Bose–Bose mixture on the stacked kagome lattice at filling 1/2 + 1/2

Each site of the infinite stacked kagome lattice (kagome layers directly above one another) holds any number of bosons a and b, with n = n_a + n_b. A site has 4 in-plane bonds and 2 interlayer bonds.
H = −Σ_in-plane K_ij − ¼ Σ_interlayer K_ij + Σ u_i, with K_ij = a_i†a_j + ¼b_i†b_j + h.c. and u = 2n_a(n_a − 1) + 2n_b(n_b − 1) + n_a n_b.
Bound e, the lowest energy per site at mean density ⟨n_a⟩ = 1/2 and ⟨n_b⟩ = 1/2.

Bounds and percentage ranges are rounded outwards (lower ends down, upper ends up). Gaps and other percentages come from the printed numbers.

Anderson's bound writes H as a sum of overlapping cluster Hamiltonians h, each at least its lowest level. A chemical potential handles the density: replacing u by v = u + 2.3n_a shifts e by 1.15. Each h conserves N = Σ n, so small N can be diagonalized (levels at or near the minimum are rounded down, to certified floors). For the tail of large N, h is bounded by a sum of one-site floors, since K_ij ≤ κ_i + κ_j with κ = n_a + ¼n_b, and minimizing over the composition gives u ≥ (5/4)n² − 2n. Of the coefficients of n_a and n_b, the lower is used for n.
An in-plane bond has h = −K₁₂ + (2/9)(v₁ + v₂). On |a, b⟩, |ab, 0⟩ (symmetrized) it is [23/45, −5/4; −5/4, 11/15]. For N = 0…5 the lowest levels, with their (N_a, N_b), are 0, −0.489 (1, 0), −0.6328 (1, 1), −0.616 (2, 1), −0.366 (2, 2), 0.186 (3, 2). For whole n the floor is (5/18)n² − (14/15)n ≥ 0.6n − 2.1 on each end, so h ≥ 0.6N − 4.2, which is at least −0.6 from N = 6 on.
An interlayer bond has 1/4 times the h of an in-plane bond.
So e ≥ −1.15 + 2 × (−0.6328) − 0.1582 ≥ −2.574.

Trial states bound e from above. The best Gutzwiller product of one-site states that was found has probabilities P(0), P(1), … ≈ 0.271, 0.491, 0.207, 0.029, 0.002, <0.001, … with |⟨a⟩| = 0.69 and |⟨b⟩| = 0.62. From its unrounded amplitudes, on-site energy 0.5682 and hopping −2.5815 give e ≤ −2.013. Products of clusters of 2 sites, holding 1/4 of the in-plane bonds, give −2.020.

In the table, a cluster's bonds first have equal weights within a class, each with its share of its ends. Then each u, n_a, n_b and bond gets its own weight. The chemical potential is optimized for every entry. Sectors up to the listed N (lower for a row's smaller clusters) are certified one by one, on symmetric states, which hold the lowest level by Perron–Frobenius. Gaps from the reweighted bounds to −2.020 are relative to T = 2.58, the size of the hopping energy in the cluster product.
clusters | sites | N ≤ | states in the largest sector | e ≥ (equal) | e ≥ (reweighted) | gap | seconds
bonds | 2, 2 | 18 | 50 | −2.574 | −2.574 | 21% | 2
pairs of adjacent bonds of one class | 3, 3 | 10 | 225 | −2.317 | −2.315 | 11% | 2
triangles + interlayer bonds | 3, 2 | 10 | 78 | −2.337 | −2.320 | 12% | 0.7
4-rings | 4 | 12 | 1776 | −2.385 | −2.385 | 14% | 3

For the pairs of adjacent bonds of one class, leaving the weights of n or of u unoptimized gives −2.315 or −2.317. With all weights free, also making equivalent sites agree on every P(n) up to n = 4 gives −2.312. Thus −2.312 ≤ e ≤ −2.020, and the Gutzwiller bound is too high by 0.27% to 12% of T.

With the hopping scaled by s, using reweighted pairs of adjacent bonds of one class:
s | e ≥ | Gutzwiller e ≤
1/4 | −0.375 | −0.228
1/2 | −0.989 | −0.771
3/4 | −1.644 | −1.377
5/4 | −2.995 | −2.665
3/2 | −3.681 | −3.329
2 | −5.062 | −4.677
As e is concave in s, the true hopping energy at s = 1 is at least (−5.062 + 2.02)/1 = −3.042 and at most (−2.02 + 0.375)/0.75 < −2.193.